The one-dimensional soft-Coulomb model of [He–H–He]²⁺

Three electrons on a continuous line repel by w(r) = 1/√(r² + 1), in atomic units. Fixed nuclei of charges 2, 1 and 2 at x = −3, 1 and 3 attract each with v(x) = −2/√((x + 3)² + 1) − 1/√((x − 1)² + 1) − 2/√((x − 3)² + 1). E is the lowest doublet, and E′ the lowest quartet. Nuclear repulsion is not included.

Bounds, including those on v and orbital energies, are rounded outwards (lower ones down, upper ones up). Gaps come from the printed numbers.

Cutting the line at ±11 with Neumann conditions can only lower E, and v ≥ −0.491 outside. With one, two or three electrons out there, their repulsion dropped and the rest bounded as below, the energy is at least −4.269 − 0.491 = −4.760, −2.379 − 2 × 0.491 = −3.361 or −3 × 0.491 = −1.473. So a lower bound for |x| < 11 holds on the whole line, up to −4.760.

At the nuclei, v(−3) = −2 − 1/√17 − 2/√37 = −2.571, v(1) = −2/√17 − 1 − 2/√5 = −2.379 and v(3) = −2/√37 − 1/√5 − 2 = −2.776. Inside the cuts, orbitals 1 to 5 have energies of at least −2.379, −2.093, −1.838, −1.441, −1.162. Dropping w gives E ≥ −2 × 2.379 − 2.093 = −6.851.

A preliminary trial state gives E ≤ −5.75. Bazley's inequality w ≥ P[P(w + c)⁻¹P]⁻¹P − c holds for any projection P and shift c > 0. If P keeps the orbital products with energy under the cutoff −5.75 + 3c, all others stay at or above −5.75, and a finite matrix gives the bound. Projected singly, the pairs in the orbitals (1,1,2), even or odd under exchange, would trade means for harmonic means:
pair | number | ⟨w⟩ | 1/⟨1/(w + 0.1)⟩ − 0.1
(1,1) even | 1 | 0.718 | 0.649
(1,2) odd | 1.5 | 0.225 − 0.009 ≈ 0.216 | 0.202
(1,2) even | 0.5 | 0.225 + 0.009 ≈ 0.234 | 0.207
First order is about −6.851 + 0.718 + 1.5 × 0.216 + 0.5 × 0.234 ≈ −5.692. The cutoff −5.45 keeps 19 doublets and gives −5.765. The best trial state's main configurations in the first eight orbitals have these uncertified weights.
orbitals | energy | in that matrix's lowest state | in the best trial state
(1,1,2) | −2 × 2.379 − 2.093 = −6.851 | 0.9392 | 0.9282
(1,1,3) | −2 × 2.379 − 1.838 = −6.596 | 0.0293 | 0.0290
(2,3,3) | −2.093 − 2 × 1.838 = −5.769 | 0.0098 | 0.0129
(1,1,4) | −2 × 2.379 − 1.441 = −6.199 | 0.0084 | 0.0084
(1,2,4) | −2.379 − 2.093 − 1.441 = −5.913 | 0.0064 | 0.0077
(1,2,5) | −2.379 − 2.093 − 1.162 = −5.634 | 0.0047 | 0.0065
(2,3,4) | −2.093 − 1.838 − 1.441 = −5.372 | left out | 0.0015
all others | – | 0.0022 | 0.0058

Rayleigh–Ritz with walls at ±11 gives upper bounds, and gaps are relative to w's effect, 1.10.
c | cutoff | Neumann states | lower | upper | gap | time
0.1 | −5.45 | 19 | −5.765 | −5.744 | 1.9% | 50 ms
0.3 | −4.85 | 51 | −5.7572 | −5.7498 | 0.67% | 60 ms
0.7 | −3.65 | 198 | −5.7537 | −5.7520 | 0.15% | 90 ms
1.5 | −1.25 | 991 | −5.75271 | −5.75246 | 0.023% | 0.66 s
So −5.75271 ≤ E ≤ −5.75246. Removing electrons in turn (the least spin is lowest, by Lieb–Mattis) leaves [He–H–He]³⁺ in [−4.26885, −4.26884], costing 1.48361 to 1.48387, then [He–H–He]⁴⁺ in [−2.37835, −2.37834], costing 1.89049 to 1.89051.

The same method encloses the other state.
state | bound without w (inside the cuts) | main orbitals and weight | lower | upper | minus E
lowest quartet | −6.310 | (1,2,3), 97% | −5.422608 | −5.422541 | [0.329852, 0.330169]

Moving the three nuclei gives:
spacings | nuclear repulsion | that plus E | E′ − E
3, 1 | 2w(1) + 2w(3) + 4w(4) = 3.0168 | [−3.53102, −3.53062] | [0.59471, 0.59549]
3.5, 1.5 | 2w(1.5) + 2w(3.5) + 4w(5) = 2.4433 | [−3.67443, −3.67355] | [0.44795, 0.44911]
4, 2 | 2w(2) + 2w(4) + 4w(6) = 2.037094 | [−3.71562, −3.71536] | [0.329852, 0.330169]
4.5, 2.5 | 2w(2.5) + 2w(4.5) + 4w(7) = 1.7423 | [−3.71091, −3.71030] | [0.23880, 0.23953]
5.5, 3.5 | 2w(3.5) + 2w(5.5) + 4w(9) = 1.3489 | [−3.6690, −3.6677] | [0.12615, 0.12768]
So along this path the total has a local minimum between (3.5, 1.5) and (4.5, 2.5).